Ising model on the star lattice, with J₁, J₂, J₃, Y and h

The infinite star lattice has sites (0,−5), (−5,0), (5,0), (3,1), (1,3), (0,5), repeated with periods (4,4) and (−4,8), with metric R² = x² + xy + y². Each site has a spin σ = ±1, and H = Σ J σᵢσⱼ + Σ Y σᵢσⱼσₖσₗ − Σ h σᵢ, counting each pair once, with couplings labelled by symmetry class. Y acts on every image of the 4-site cluster (4,−1), (5,0), (3,1), (1,3) (1 per site).

class | R² | example | pairs per site
1 | 3 | (5,0) to (3,1) | 1
2 | 4 | (3,1) to (1,3) | 1/2
3 | 13 | (5,0) to (1,3) | 2

Bound the ground-state energy per site, E₀, for (J₁, J₂, J₃, Y, h) = (5, 3, 1, 2, 12), (12, 7, 1, −2, 10) and (8, 7, 7, −3, 12).

With spatial averages M = ⟨σ⟩, C = ⟨σᵢσⱼ⟩ and U = ⟨σᵢσⱼσₖσₗ⟩, the energy per site is E = J₁C₁ + (1/2)J₂C₂ + 2J₃C₃ + YU − hM. An inequality that holds in every state of a small cluster can be averaged over all the cluster's symmetry images. That makes it a linear constraint on these moments in any configuration, periodic or not. Below, a, b, c, … are the values on a cluster's sites, in order, and brackets give the classes of their pairs. Each step adds a constraint that the last optimum violates, and minimizes E again. The steps were picked from a wider search, with the final certificate known.

For (5, 3, 1, 2, 12), E = −12M + 5C₁ + (3/2)C₂ + 2C₃ + 2U. Term by term, E ≥ −45/2 at the moments (M, C₁, C₂, C₃, U) = (1, −1, −1, −1, −1).
On the pair a (5,0), b (3,1) [in class 1], L₁ = ⟨(1−a)(1−b)⟩ = 1 − 2M + C₁ ≥ 0. It was −2 at the last optimum; now linear programming gives E ≥ −25/2 at (1, 1, −1, −1, −1).
On (5,0), (1,3) [in class 3], L₂ = ⟨(1−a)(1−b)⟩ = 1 − 2M + C₃ ≥ 0. It was −2; now E ≥ −21/2 at (0, −1, −1, −1, −1).
On the triangle a (4,−1), b (5,0), c (1,3) [ab in class 1; ac, bc in 3], ⟨(a+b+c)²⟩ = 3 + 2C₁ + 4C₃ ≥ 1, as the sum is odd, so L₃ = 1 + C₁ + 2C₃ ≥ 0. It was −2; now E ≥ −59/6 at (1/3, −1/3, −1, −1/3, −1).
On (3,1), (1,3) [in class 2], L₄ = ⟨(1−a)(1−b)⟩ = 1 − 2M + C₂ ≥ 0. It was −2/3; now E ≥ −53/6 at (1/3, −1/3, −1/3, −1/3, −1).
On a (4,−1), b (5,0), c (3,1), d (1,3) [ab, ac, bc in 1; cd in 2; ad, bd in 3], ⟨(a+b+c+d−1)²⟩ = 5 − 8M + 6C₁ + 2C₂ + 4C₃ ≥ 1, so L₅ = 2 − 4M + 3C₁ + C₂ + 2C₃ ≥ 0. It was −4/3; now E ≥ −8 at (1/2, 0, 0, 0, −1).
The certificate is E + 8 = (25/8)L₁ + (3/4)L₂ + (7/8)L₄ + (5/8)L₅ + 2(1 + U), in which no term is negative. From above, a search of periodic cells suggests σ = −1 only at (−1,−3), (4,−3), (7,0), (−4,3), (1,3), (1,8), with periods (8,8), (−8,16) (24-site cell). Per cell 12 of 24, 6 of 12 and 24 of 48 pairs are antiparallel, which matches the optimum, so E₀ = −8.
Relative to the ordering energy (a uniformly random configuration’s energy minus this one’s), 8, the gap went 181%, 56%, 31%, 23%, 10%, 0, and dropping one constraint reopens it to 52% (L₁), 19% (L₂), 15% (L₄) or 10% (L₅). For general couplings the multipliers are (2J₁ − 3J₂ − 12J₃ + 3h)/8 on L₁, (4J₃ + h − 2J₁ − J₂)/4 on L₂, (3J₂ + h − 2J₁ − 4J₃)/8 on L₄, (2J₁ + J₂ + 4J₃ − h)/8 on L₅ and Y on (1 + U). Varying h alone, the proof holds for 9 ≤ h ≤ 17.

For (12, 7, 1, −2, 10), E = −10M + 12C₁ + (7/2)C₂ + 2C₃ − 2U. With L₁ to L₅, E ≥ −31/2 at (0, −1, −1, 1, 1).
On (4,−1), (5,0), (3,1) [all pairs in class 1], (a+b+c)² ≥ 1 gives L₆ = 1 + 3C₁ ≥ 0. It was −2; now E ≥ −59/6 at (1/3, −1/3, −1/3, 1/3, 1).
On a (4,−1), b (5,0), c (3,1), d (1,3) [ab, ac, bc in 1; cd in 2; ad, bd in 3; abcd in U], ⟨(1−a)(1−b)(1−c)(1+d) + (1+a)(1+b)(1+c)(1−d)⟩ = 2 + 6C₁ − 2C₂ − 4C₃ − 2U, so L₇ = 1 + 3C₁ − C₂ − 2C₃ − U ≥ 0. It was −4/3; now E ≥ −19/2 at (0, −1/3, −1, 0, 1).
On (5,0), (3,1), (1,3) [ab in 1; bc in 2; ac in 3], (a+b+c)² ≥ 1 gives L₈ = 1 + C₁ + C₂ + C₃ ≥ 0. It was −1/3; now E ≥ −71/8 at (1/8, −1/4, −3/4, 0, 1).
On a (4,−1), b (5,0), c (3,1), d (1,3), add these lines, whose means follow the arrows:
  −ab → −C₁
  cd → C₂
  −abcd → −U
Over 2⁴ states the least sum is −1, so L₉ = 1 − C₁ + C₂ − U ≥ 0. It was −1/2; now E ≥ −157/18 at (1/9, −1/3, −7/9, 1/9, 5/9).
The certificate is E + 157/18 = (4/3)L₄ + (11/6)L₅ + (31/18)L₆ + (5/6)L₇ + (7/6)L₉. Take σ = −1 only at (1,−4), (−1,−3), (4,−3), (5,0), (−4,1), (1,3), (−1,4), (7,5), with periods (12,0), (0,12) (18-site cell). Per cell 12 of 18, 8 of 9 and 16 of 36 pairs are antiparallel, which matches the optimum, so E₀ = −157/18.
Relative to the ordering energy, 157/18, the gap went 78%, 13%, 8.9%, 1.8%, 0, and dropping one constraint reopens it to 5.1% (L₄), 28% (L₅), 13% (L₇) or 1.8% (L₉). Dropping just L₆ costs nothing. As C₃ = 1/9 − (2/3)L₄ + (1/3)L₅ − (1/9)L₆ − (1/6)L₇ + (1/6)L₉, any configuration within ε of E₀ has 1/9 − (1/2)ε ≤ C₃ ≤ 1/9 + (2/11)ε.

For (8, 7, 7, −3, 12), E = −12M + 8C₁ + (7/2)C₂ + 14C₃ − 3U. With L₁ to L₉, E ≥ −13 at (1/4, 0, 0, −1/2, 1).
On the sites of L₇, ⟨(1−a)(1−b)(1+c)(1−d) + (1+a)(1+b)(1−c)(1+d)⟩ = 2 − 2C₁ − 2C₂ + 4C₃ − 2U, so L₁₀ = 1 − C₁ − C₂ + 2C₃ − U ≥ 0. It was −1; now E ≥ −119/10 at (1/5, 1/5, −3/5, −3/5, 1/5).
The certificate is E + 119/10 = (3/5)L₂ + (29/10)L₃ + (27/10)L₅ + (19/10)L₉ + (11/10)L₁₀. Take σ = −1 only at (1,−16), (4,−13), (1,−9), (−1,−8), (9,−8), (7,−7), (1,−4), (−1,−3), (4,−3), (4,−1), (−7,0), (7,0), (19,0), (−9,1), (8,1), (−4,3), (1,3), (−5,5), (0,5), (5,7), (3,8), (−8,9), (−3,11), (0,19), with periods (12,12), (−12,24) (54-site cell). Per cell 28 of 54, 20 of 27 and 80 of 108 pairs are antiparallel, and the moments are (1/9, −1/27, −13/27, −13/27, 5/9), so −119/10 ≤ E₀ ≤ −211/18. The gap, (3/5)·(8/27) = 8/45, comes from L₂ = 8/27. The search did not close it.
Relative to the ordering energy, 211/18, the gap went 11%, 1.5%, and dropping one constraint widens it to 32% (L₅), 2.4% (L₉) or 11% (L₁₀). Dropping just L₂ or L₃ costs nothing. The simpler choice of σ = −1 only where x + y ≡ 0, 3, 5 mod 8 (12-site cell) has moments (0, −1/3, −1/3, −1/3, 1), so the certificate's nonzero term is L₂ = 2/3, and it lies (3/5)·(2/3) = 2/5 above the lower bound.

The searches whose results were kept took 0.4 s.